A ladder of bounds on the lowest ¹A′, ³A′ and ³A″ levels of LiHeH⁴⁺ (isosceles triangle with apex angle 75°, R = 1.25 bohr)

Two electrons move in the continuum around fixed nuclei: He and H are each a distance R from Li, at an angle of 75°, where R = 1.25. In atomic units Ĥ = h₁ + h₂ + 1/r₁₂, with h = −∇²/2 − 2/r_He − 3/r_Li − 1/r_H. Energies omit the nuclear repulsion, 3/1.25 + 6/1.25 + 2/1.522 ≈ 8.514. The point group is Cs, with He at (0.80, 0, 0), Li at (−0.41, −0.31, 0) and H at (−0.39, 0.94, 0). In each of the sectors ¹A′ (totally symmetric), ³A′ and ³A″ (transforming like z), the levels are E₀ ≤ E₁ ≤ …, with each multiplet counted once. Enclose E₀.

Bounds are rounded outwards (lower ones and ρ down, upper ones up). Percentage gaps come from the printed numbers.

The simplest bound unites the centres. With the hydrogen-like g_A = −∇²/2 − 6/r_A, h = (1/3)g_He + (1/2)g_Li + (1/6)g_H, so dropping the repulsion and filling each g's shells gives at least −36 for singlets (1s²) and −22.5 for triplets (1s 2s). The states of h below −0.9 are counted by the eigenvalues above 1 of its Birman–Schwinger kernel. Expanding that in 1950 Sturmians, with a bound on the rest, shows that eigenvalue number 30 is at most 0.966, so there are only 29: 19×a′ + 10×a″. Gaussian orbitals |i⟩ approximate those, and 6×a′ + 3×a″ more allow for correlation. Bounds on their residuals prove h ≥ Σ eᵢ|i⟩⟨i| − 0.9(1 − P), where P projects on all 38. These are the main ones used below, with their radius about the centre of charge, their mean inverse distance from each kind of centre (which shows where they sit) and their e:

orbital | √⟨r²⟩ | ⟨1/r_He⟩ | ⟨1/r_Li⟩ | ⟨1/r_H⟩ | e
1a′ | 0.723 | 0.92 | 2.87 | 0.83 | −6.998
2a′ | 1.03 | 2.08 | 1.11 | 0.70 | −4.712
3a′ | 1.25 | 0.77 | 0.93 | 1.42 | −3.549
1a″ | 1.34 | 0.77 | 0.92 | 0.69 | −3.075
4a′ | 1.8 | 0.58 | 0.89 | 0.56 | −2.608
5a′ | 1.7 | 0.84 | 0.82 | 0.66 | −2.253
2a″ | 2.0 | 0.65 | 0.62 | 0.51 | −1.924
3a″ | 2.1 | 0.52 | 0.56 | 0.60 | −1.813
4a″ | 2.9 | 0.43 | 0.48 | 0.40 | −1.556

¹A′ has 25·26/2 (a′⊗a′) + 13·14/2 (a″⊗a″) = 416 configurations. ³A′ has 25·24/2 (a′⊗a′) + 13·12/2 (a″⊗a″) = 378 configurations. ³A″ has 25·13 (a′⊗a″) = 325 configurations. Without repulsion a configuration has its bare energy, the sum of its e. A state with an electron outside P is only known to lie above −6.998 − 0.9 = −7.898, a ceiling on every bound from these orbitals. Bazley's projection restores part of the repulsion: by Cauchy–Schwarz, 1/r₁₂ is at least the operator that is (Q r₁₂ Q)⁻¹ on a set Q of configurations and 0 elsewhere, so that replacement lowers every level.

Alone in Q, a configuration is lifted by 1/⟨r₁₂⟩, which is less than its true ⟨1/r₁₂⟩, while the others stay at their bare energies. The lowest few are:

sector | configuration | bare | ⟨r₁₂⟩ | bare + 1/⟨r₁₂⟩ | ⟨1/r₁₂⟩
¹A′ | (1a′)² | −6.998 − 6.998 = −13.996 | 0.7683 | −12.69 | 1.79
¹A′ | 1a′ 2a′ | −6.998 − 4.712 = −11.710 | 1.185 | −10.87 | 1.16
¹A′ | 1a′ 3a′ | −6.998 − 3.549 = −10.547 | 1.306 | −9.78 | 0.984
¹A′ | 1a′ 4a′ | −6.998 − 2.608 = −9.606 | 1.641 | −9.00 | 0.847
³A′ | 1a′ 2a′ | −6.998 − 4.712 = −11.710 | 1.392 | −10.99 | 0.812
³A′ | 1a′ 3a′ | −6.998 − 3.549 = −10.547 | 1.438 | −9.85 | 0.805
³A′ | 1a′ 4a′ | −6.998 − 2.608 = −9.606 | 1.694 | −9.02 | 0.696
³A′ | 1a′ 5a′ | −6.998 − 2.253 = −9.251 | 1.655 | −8.65 | 0.727
³A″ | 1a′ 1a″ | −6.998 − 3.075 = −10.073 | 1.452 | −9.38 | 0.810
³A″ | 1a′ 2a″ | −6.998 − 1.924 = −8.922 | 1.996 | −8.42 | 0.595
³A″ | 1a′ 3a″ | −6.998 − 1.813 = −8.811 | 2.111 | −8.34 | 0.552
³A″ | 1a′ 4a″ | −6.998 − 1.556 = −8.554 | 2.737 | −8.19 | 0.453

With Q made of all configurations of the lowest orbitals (24 s in all), each sector's first two levels are bounded as follows:

orbitals | size of Q in ¹A′ | E₀ ≥ | E₁ ≥ | size of Q in ³A′ | E₀ ≥ | E₁ ≥ | size of Q in ³A″ | E₀ ≥ | E₁ ≥
1 | 1 | −12.695 | −11.710 | 0 | −11.710 | −10.547 | 0 | −10.073 | −8.922
2 | 3 | −12.657 | −10.797 | 1 | −10.992 | −10.547 | 0 | −10.073 | −8.922
3 | 6 | −12.647 | −10.794 | 3 | −10.992 | −9.851 | 0 | −10.073 | −8.922
4 | 7 | −12.644 | −10.794 | 3 | −10.992 | −9.851 | 3 | −9.384 | −8.922
6 | 16 | −12.615 | −10.779 | 10 | −10.976 | −9.842 | 5 | −9.377 | −8.922
9 | 31 | −12.607 | −10.754 | 22 | −10.966 | −9.837 | 14 | −9.371 | −8.811
13 | 55 | −12.603 | −10.752 | 42 | −10.965 | −9.821 | 36 | −9.353 | −8.412
29 | 245 | −12.591 | −10.740 | 216 | −10.958 | −9.814 | 190 | −9.345 | −8.396
33 | 319 | −12.555 | −10.717 | 286 | −10.942 | −9.806 | 242 | −9.340 | −8.386
38 | 416 | −12.490 | −10.661 | 378 | −10.927 | −9.785 | 325 | −9.316 | −8.380

For a normalized ψ of K symmetrized correlated Gaussians, λ = ⟨Ĥ⟩ is an upper bound and r = (Ĥ − λ)ψ is the residual. If λ < ρ ≤ E₁, then (Ĥ − E₀)(Ĥ − ρ) ≥ 0, which gives Temple's E₀ ≥ λ − ‖r‖²/(ρ − λ). Even with half its kinetic energy, h is certified to stay above −12.2. So with T the electrons' kinetic energy and any s > 0, Ĥ + c ≥ (T + s)/2 for c = 24.4 + s/2. Dividing the product by Ĥ + c discounts the residual's short wavelengths, and gives the weighted bound E₀ ≥ λ − μ(ρ + c)/(ρ − λ) for a certified μ ≥ 2⟨r|(T + s)⁻¹|r⟩. Both norms are rounded up far enough to cover the rounding of λ.

¹A′ has ρ = −10.661, s = 5 and c = 26.9:

K | λ | ‖r‖² | μ | Temple's bound | weighted bound | seconds
4 | −12.245 | 25.2 | 0.218 | −28.2 | −14.480 | 0.08
8 | −12.336 | 17.3 | 0.0817 | −22.7 | −13.129 | 0.2
16 | −12.366 | 10.1 | 0.0216 | −18.29 | −12.572 | 0.3
32 | −12.3745 | 4.97 | 0.00392 | −15.28 | −12.4117 | 0.8
64 | −12.37600 | 2.40 | 0.000516 | −13.78 | −12.38089 | 2.4
128 | −12.376186 | 0.835 | 5.59×10⁻⁵ | −12.864 | −12.376716 | 7.2
256 | −12.3762044 | 0.395 | 7.83×10⁻⁶ | −12.607 | −12.3762786 | 32

In the last row ρ − λ = 1.7152044, so the weighted bound subtracts 7.83×10⁻⁶·16.239/1.7152044 ≤ 0.0000742.

³A′ has ρ = −9.785, s = 5 and c = 26.9:

K | λ | ‖r‖² | μ | Temple's bound | weighted bound | seconds
4 | −10.785 | 22.5 | 0.201 | −33.3 | −14.226 | 0.09
8 | −10.868 | 14.8 | 0.0707 | −24.6 | −11.986 | 0.2
16 | −10.898 | 8.69 | 0.0223 | −18.71 | −11.241 | 0.4
32 | −10.9082 | 4.29 | 0.00451 | −14.73 | −10.9770 | 0.9
64 | −10.91001 | 1.86 | 0.000642 | −12.57 | −10.91978 | 2.4
128 | −10.91025 | 0.834 | 7.52×10⁻⁵ | −11.652 | −10.91140 | 8.2
256 | −10.910284 | 0.355 | 1.31×10⁻⁵ | −11.226 | −10.910484 | 28

In the last row ρ − λ = 1.125284, so the weighted bound subtracts 1.31×10⁻⁵·17.115/1.125284 ≤ 0.000200.

³A″ has ρ = −8.38, s = 5 and c = 26.9:

K | λ | ‖r‖² | μ | Temple's bound | weighted bound | seconds
4 | −9.203 | 15.2 | 0.120 | −27.7 | −11.904 | 0.1
8 | −9.269 | 9.15 | 0.0409 | −19.6 | −10.122 | 0.3
16 | −9.292 | 4.71 | 0.0121 | −14.46 | −9.538 | 0.7
32 | −9.2975 | 3.33 | 0.00289 | −12.93 | −9.3559 | 1.7
64 | −9.2986 | 1.66 | 0.000606 | −11.11 | −9.3109 | 4.4
128 | −9.29886 | 0.663 | 0.000135 | −10.021 | −9.30159 | 13
256 | −9.298906 | 0.299 | 3.18×10⁻⁵ | −9.625 | −9.299547 | 42

In the last row ρ − λ = 0.918906, so the weighted bound subtracts 3.18×10⁻⁵·18.52/0.918906 ≤ 0.000641.

Here are the lower bounds together. In brackets is each one's gap to the best upper bound, relative to the ionization energy (the ion's ground energy, from a separate trial function, less this level's upper bound: −6.993 + 12.376 = 5.383 for ¹A′, −6.993 + 10.910 = 3.917 for ³A′, −6.993 + 9.298 = 2.305 for ³A″).

method | ¹A′ | ³A′ | ³A″
united centres | −36 (439%) | −22.5 (296%) | −22.5 (573%)
bare | −13.996 (30%) | −11.710 (20%) | −10.073 (34%)
Bazley, one configuration | −12.695 (5.9%) | −10.992 (2.1%) | −9.385 (3.7%)
Bazley, 38 orbitals | −12.490 (2.1%) | −10.927 (0.43%) | −9.316 (0.74%)
Temple | −12.607 (4.3%) | −11.226 (8.1%) | −9.625 (14%)
weighted | −12.3762786 (0.0014%) | −10.910484 (0.0051%) | −9.299547 (0.028%)
E₀ ∈ | [−12.3762786, −12.3762044] | [−10.910484, −10.910284] | [−9.299547, −9.298906]

³A′ − ¹A′ is in [1.4657204, 1.4659946], and the first row whose bound on ³A′ proves that order is "bare". ³A″ − ¹A′ is in [3.0766574, 3.0773726], and the first row whose bound on ³A″ proves that order is "bare". Adding at least 8.514 for the centres puts ¹A′ above −3.863, at least 3.359 above separated ground-state Li⁺ + He²⁺ + H⁺ (at most −(3 − 5/16)² ≤ −7.222, by a screened 1s² trial function). Adding at least 8.514 for the centres puts ³A′ above −2.397, at least 4.103 above separated ground-state Li²⁺ + He⁺ + H⁺ (−9/2 − 2 = −6.5). The lowest triplet is ³A′, as the same methods give ³A″ ≥ −9.299547. The last trial functions have these means, which are not bounds (Σ runs over the electrons, and equivalent centres are averaged):

state | kinetic energy | r₁₂ | 1/r₁₂ | Σ1/r_He | Σ1/r_Li | Σ1/r_H
¹A′ | 6.926 | 0.933 | 1.439 | 2.023 | 5.006 | 1.678
³A′ | 7.494 | 1.45 | 0.774 | 2.965 | 3.910 | 1.519
³A″ | 5.683 | 1.61 | 0.727 | 1.657 | 3.635 | 1.489